Certified bond orders and spin correlations of a C₁₀H₁₀ hydrocarbon with one square in the Pariser–Parr–Pople model

The molecule is C₁₀H₁₀, with the SMILES C=CC=C(C=C)C1=CC=C1. Its 10 carbons, numbered in that order, have one π orbital each, and the 10 bonds are 1–2–3–4–5–6, 7–8–9–10, 4–7 and 7–10. The Hamiltonian is H = −t Σ hᵢⱼ + U Σ nᵢ↑nᵢ↓ + Σ Vᵢⱼ(nᵢ − 1)(nⱼ − 1), where hᵢⱼ = Σσ (c†ᵢσ cⱼσ + h.c.) hops along a bond. Here t = 2.4 eV and U = 11.26 eV. The geometry is idealized as flat, with bonds of 1.4 Å, regular rings, radial bonds from the rings and 120° angles in the chains; 1–2–3–4, 2–3–4–5, 7–4–5–6 and 3–4–7–8 are trans. The last sum has each pair of atoms once. At r Å apart, Vᵢⱼ is Ohno's form U/√(1 + (Ur/14.4)²) rounded to 0.01 eV, which at the shortest distances gives 7.59 eV at 1.40 Å, 6.11 eV at 1.98 Å and 5.25 eV at 2.425 Å.

Consider the lowest state of this finite lattice model with 10 π electrons and total spin S = Sᶻ = 0, or the equal mixture if there are several. We bound its expectation values of 12 local operators X, such as h₅₆, n₈↑n₈↓ and S₅·S₆. A bond's order is ⟨hᵢⱼ⟩/2.

Bounds are rounded outwards (lower ones down, upper ones up, after a tiny safety margin that can shift even round values). Ratios and percentages come from the printed numbers.

The Hückel levels are ±5.476, ±4.073, ±3.011, ±1.397 and 0 (twice) eV, so 10 free electrons leave an open shell, with two in the two orbitals at 0 eV. A Lanczos vector of spin 0 over 63,504 determinants shows that the lowest singlet has ⟨H⟩ ≤ −20.0147 eV, against −18.8114 eV for the best determinant found, a correlation energy of 1.2033 eV. So that singlet's ⟨X⟩ lies between the least and greatest values over all moments that obey its ceiling on ⟨H⟩, make ⟨A†B⟩ a positive semidefinite matrix, and have ⟨A†Z⟩ = 0 for Z = Σnᵢ − 10 and the total Sᶻ and S⁺. They are also invariant under spin rotations and particle–hole conjugation. A and B run over 1, cᵢσ, nᵢ, nᵢ↑nᵢ↓, cᵢ↑cᵢ↓ and the spins Sᵢ and the families below, together with adjoints, spin-rotated images and i ↔ j.

level | added | moments | ⟨H⟩ ≥ | room under the ceiling | room/correlation energy | seconds for all X
1 | nᵢ↓cᵢ↑ on the 10 atoms | 280 | −23.9484 | 3.9337 | 327% | 1.8
2 | c†ᵢσ cⱼσ′ and cᵢσ cⱼσ′ on the 10 bonds | 588 | −21.7052 | 1.6905 | 140% | 7.0
3 | Sᶻᵢcⱼ↑ + S⁻ᵢcⱼ↓ on the 10 bonds; nᵢcⱼ↑ on the 10 bonds; c†ⱼ↓cᵢ↑cᵢ↓ on the 10 bonds | 1662 | −20.5618 | 0.5471 | 45% | 61
4 | stationarity conditions, ⟨[H, A†B]⟩ = 0, true of any eigenstate, for A and B of the form cᵢ↑ or nᵢ↓cᵢ↑ | 1752 | −20.5618 | 0.5471 | 45% | 76

Each end of each interval on ⟨X⟩ has its own verified certificate.

X | level 1 | level 2 | level 3 | level 4 | trial state
h₁₂ | [−0.62, 2.01] | [0.21, 2.01] | [0.790, 1.934] | [0.790, 1.934] | 1.597
h₂₃ | [−0.77, 2.01] | [−0.15, 1.91] | [0.327, 1.636] | [0.327, 1.636] | 0.937
h₃₄ | [−0.79, 2.00] | [0.01, 1.91] | [0.540, 1.714] | [0.540, 1.714] | 1.260
h₄₅ | [−0.82, 1.95] | [−0.25, 1.72] | [0.175, 1.337] | [0.175, 1.337] | 0.725
h₄₇ | [−0.78, 1.99] | [−0.08, 1.81] | [0.383, 1.581] | [0.383, 1.581] | 0.984
h₅₆ | [−0.38, 2.01] | [0.43, 2.01] | [1.108, 1.970] | [1.108, 1.970] | 1.724
h₅₆ − h₄₅ | [−1.94, 2.62] | [−1.01, 2.17] | [−0.112, 1.734] | [−0.112, 1.734] | 0.999
n₄↑n₄↓ | [0.01, 0.48] | [0.04, 0.42] | [0.099, 0.315] | [0.099, 0.315] | 0.196
n₈↑n₈↓ | [−0.01, 0.50] | [0.00, 0.44] | [0.042, 0.270] | [0.042, 0.270] | 0.122
S₄·S₅ | [−0.70, 0.70] | [−0.53, 0.26] | [−0.318, 0.079] | [−0.318, 0.079] | −0.084
S₅·S₆ | [−0.75, 0.75] | [−0.70, 0.06] | [−0.601, −0.216] | [−0.601, −0.216] | −0.437
S₈·S₁₀ | [−0.73, 0.73] | [−0.51, 0.56] | [−0.378, 0.436] | [−0.378, 0.436] | 0.137

No level proves that bond 5–6 has a higher order than 4–5 or that the spins on atoms 8 and 10 are ferromagnetically correlated, as in the trial state. Subtracting level 4's intervals of h₅₆ and h₄₅ would give [−0.229, 1.795], 1.10 times as wide as bounding the difference itself. Stationarity narrows no interval at these digits.

A worse trial state raises the ceiling. At level 3 the interval for h₄₅ then grows like this:

ceiling raised by | room | interval | width/√room
0 | 0.5471 | [0.175, 1.337] | 1.6
0.5 | 1.0471 | [−0.052, 1.533] | 1.5
2 | 2.5471 | [−0.510, 1.843] | 1.5
8 | 8.5471 | [−1.551, 2.001] | 1.2

From the first row to the third, the width goes as the room to the power 0.46, near the ½ expected if the least energy at fixed ⟨X⟩ is quadratic in ⟨X⟩.